Bosons with frustrated hopping on the trellis lattice at fixed chemical potential: moment bootstrap

Each site of the infinite trellis lattice (the 3.3.3.4.4 tiling, of ladders joined by zigzag bonds) holds any number of bosons, n = b†b. A site has 2 leg bonds, 1 rung bond and 2 zigzag bonds.
H = Σ_leg (b_i†b_j + h.c.) + Σ_rung (b_i†b_j + h.c.) + Σ_zigzag (b_i†b_j + h.c.) + 4 Σ n_i(n_i − 1).
Bound e, the lowest energy per site over all particle numbers.

Bounds and proved ranges are rounded outwards (lower ends down, upper ends up). Gaps come from the rounded bounds.

For a first lower bound, dropping (b_i + b_j)†(b_i + b_j) ≥ 0 from every bond leaves 4n(n − 1) − 5n on each site. For n = 0, 1, 2, … this convex function starts 0, −5, −2, 9, so e ≥ −5.

Trial states give the upper bounds −1.11 from a mean-field product with ⟨n⟩ = 0.68 and |⟨b⟩| = 0.72; −1.17 from a product of clusters of 4 sites.

The bootstrap works with the moments of a large periodic lattice's ground state, which stays a ground state when averaged over the space group, complex conjugation and the global phase. Let 1 be a neighbour of site 0 across a leg bond, 2 be a neighbour across a rung bond and 3 be a neighbour across a zigzag bond, and average over the choices. Then
e = 4⟨b†²b²⟩ + 2⟨b₀†b₁⟩ + ⟨b₀†b₂⟩ + 2⟨b₀†b₃⟩.
Minimizing this under constraints that the ground state obeys gives a lower bound. For any operators O, the matrix ⟨O†O′⟩ is positive (positivity), and ⟨[H, O]⟩ = 0 (stationarity). As no O can lower the energy, the matrix G(O, O′) = ½⟨O†[H, O′] + O′†[H, O]⟩ is positive too (stability). For example,
G(b, b) = −8⟨b†²b²⟩ − 2⟨b₀†b₁⟩ − ⟨b₀†b₂⟩ − 2⟨b₀†b₃⟩
G(b†, b†) = 16⟨n⟩ + 8⟨b†²b²⟩ + 2⟨b₀†b₁⟩ + ⟨b₀†b₂⟩ + 2⟨b₀†b₃⟩
G(n, n) = −2⟨b₀†b₁⟩ − ⟨b₀†b₂⟩ − 2⟨b₀†b₃⟩
G(b², b²) = −8⟨b†²b²⟩ − 16⟨b†³b³⟩ − 4⟨b₀†²b₀b₁⟩ − 2⟨b₀†²b₀b₂⟩ − 4⟨b₀†²b₀b₃⟩
G(b†b², b†b²) = −8⟨b†²b²⟩ − 24⟨b†³b³⟩ − 8⟨b†⁴b⁴⟩ − 4⟨b₀†²b₀b₁⟩ − 2⟨b₀†²b₀b₂⟩ − 4⟨b₀†²b₀b₃⟩ − 2⟨b₀†³b₀²b₁⟩ − ⟨b₀†³b₀²b₂⟩ − 2⟨b₀†³b₀²b₃⟩
G(b†², b†²) = 16 + 128⟨n⟩ + 104⟨b†²b²⟩ + 16⟨b†³b³⟩ + 8⟨b₀†b₁⟩ + 4⟨b₀†b₂⟩ + 8⟨b₀†b₃⟩ + 4⟨b₀†²b₀b₁⟩ + 2⟨b₀†²b₀b₂⟩ + 4⟨b₀†²b₀b₃⟩
G(b, b†b²) = −8⟨b†²b²⟩ − 8⟨b†³b³⟩ − 2⟨b₀†²b₀b₁⟩ − ⟨b₀†²b₀b₂⟩ − 2⟨b₀†²b₀b₃⟩

The first rung is positivity for the operators 1, b₀², b₀³, and b, b† and n on site 0 and its 5 neighbours. Later rungs add stationarity and stability, which grow with the moments in use, and these groups of operators with their adjoints (not counting any that the first rung has):
hops (10 operators): b_i†b_j, n_j on bonds at site 0
far (20 operators): b within two steps
cubics (52 operators): b_i, n_i b_i, n_i b_j, b_i†b_j² on the hops' bonds
pairs (21 operators): b_i², b_i b_j there
quartics (31 operators): b_i†²b_i², b_i†²b_i b_j, n_i n_j there
integers: ⟨O†(n₀ − m)(n₀ − m − 1)O′⟩ is positive, for m = 0…3 and O of degree 2 or less
Each dual certificate is checked in interval arithmetic. Its residual is controlled by a priori bounds ⟨b†ᵏbᵏ⟩ ≤ 1.7, 1.1, 1.1, 1.2, … for k = 1, 2, …, which follow from G(bᵏ, bᵏ) ≥ 0.

Each row keeps the earlier constraints. Where there was a choice, the first column shows the gap that each candidate would leave, and the best was taken. Gaps to −1.17 are relative to the size of the best trial state's hopping energy, which is 1.60.
gap if added | added | moments | largest matrix | e ≥ | gap | seconds (other candidates excluded)
– | first rung | 17 | 7 | −3.26 | 131% | 0.02
– | stationarity and stability | 32 | 7 | −3.26 | 131% | 0.02
hops 53%, far 131%, cubics 39%, pairs 131%, quartics 131%, integers 130% | cubics | 172 | 32 | −1.80 | 39% | 0.08
hops 36%, far 36%, pairs 37%, quartics 38%, integers 34% | integers | 278 | 32 | −1.72 | 34% | 0.2
hops 33%, far 30%, pairs 34%, quartics 34% | far | 399 | 42 | −1.65 | 30% | 0.3
hops 30%, pairs 29%, quartics 29% | quartics | 499 | 42 | −1.63 | 29% | 0.5
hops 26%, pairs 28% | hops | 1755 | 48 | −1.59 | 26% | 6
– | pairs | 1755 | 48 | −1.59 | 26% | 8
The last rung has 185 stationarity equations. Its gap is 48% without stability, 33% without cubics, 30% without far, 29%* without quartics, 28% without hops, 28% without integers, 27% without stationarity and still 26% without pairs. An asterisk means that the solver stalled short of the optimum, and the entry is the best that was certified with those constraints or some of them.

Some optimal moments of the first and last rungs follow. They are uncertified, and quantities at an optimum use their unrounded values. Extremizing a moment on the last rung, with the energy held below the best trial state's, proves a range for it. A dash marks a first-rung moment that isn't in e, or a range that wasn't calculated.
moment | first rung | last rung | proved range
⟨n⟩ | 1.00 | 0.78 | 0.52 to 0.99
⟨b†²b²⟩ | 0.00 | 0.12 | 0.01 to 0.21
⟨b₀†b₁⟩ | −0.87 | −0.52 | −0.68 to −0.04
⟨b₀†b₂⟩ | −1.000 | −0.619 | –
⟨b₀†b₃⟩ | −0.250 | −0.203 | –
⟨n₀n₁⟩ | – | 0.546 | –
⟨b†³b³⟩ | – | 0.009 | –
At the last optimum, G(b, b†b²)² ≤ G(b, b) G(b†b², b†b²) reads 0.283² ≤ 1.10 × 0.419. The density is strictly between 0 and 1, which excludes a Mott insulator of integer filling. In all, −1.59 ≤ e ≤ −1.17. Fitted to the last rung's moments, the operator A ≈ b₀ + 1.68n₀b₀ + 0.26 Σ_leg b_j + 0.65 Σ_rung b_j + 0.4 Σ_zigzag b_j + 0.0086n₀ Σ_leg b_j + 0.0013n₀ Σ_rung b_j + 0.1n₀ Σ_zigzag b_j − 0.12 Σ_leg n_j b_j + 0.54 Σ_rung n_j b_j + 0.35 Σ_zigzag n_j b_j has ⟨A†A⟩ = 0.0031 before rounding, against 0.78 for its first term alone, so its square is a nearly tight constraint.

With stationarity, stability, cubics, integers and far added, at other chemical potentials:
coefficient of Σ n | e ≥ | trial state's e | ⟨n⟩
−2 | −3.58 | −2.85 | 0.76 to 1.25
−4 | −6.03 | −5.01 | 0.96 to 1.53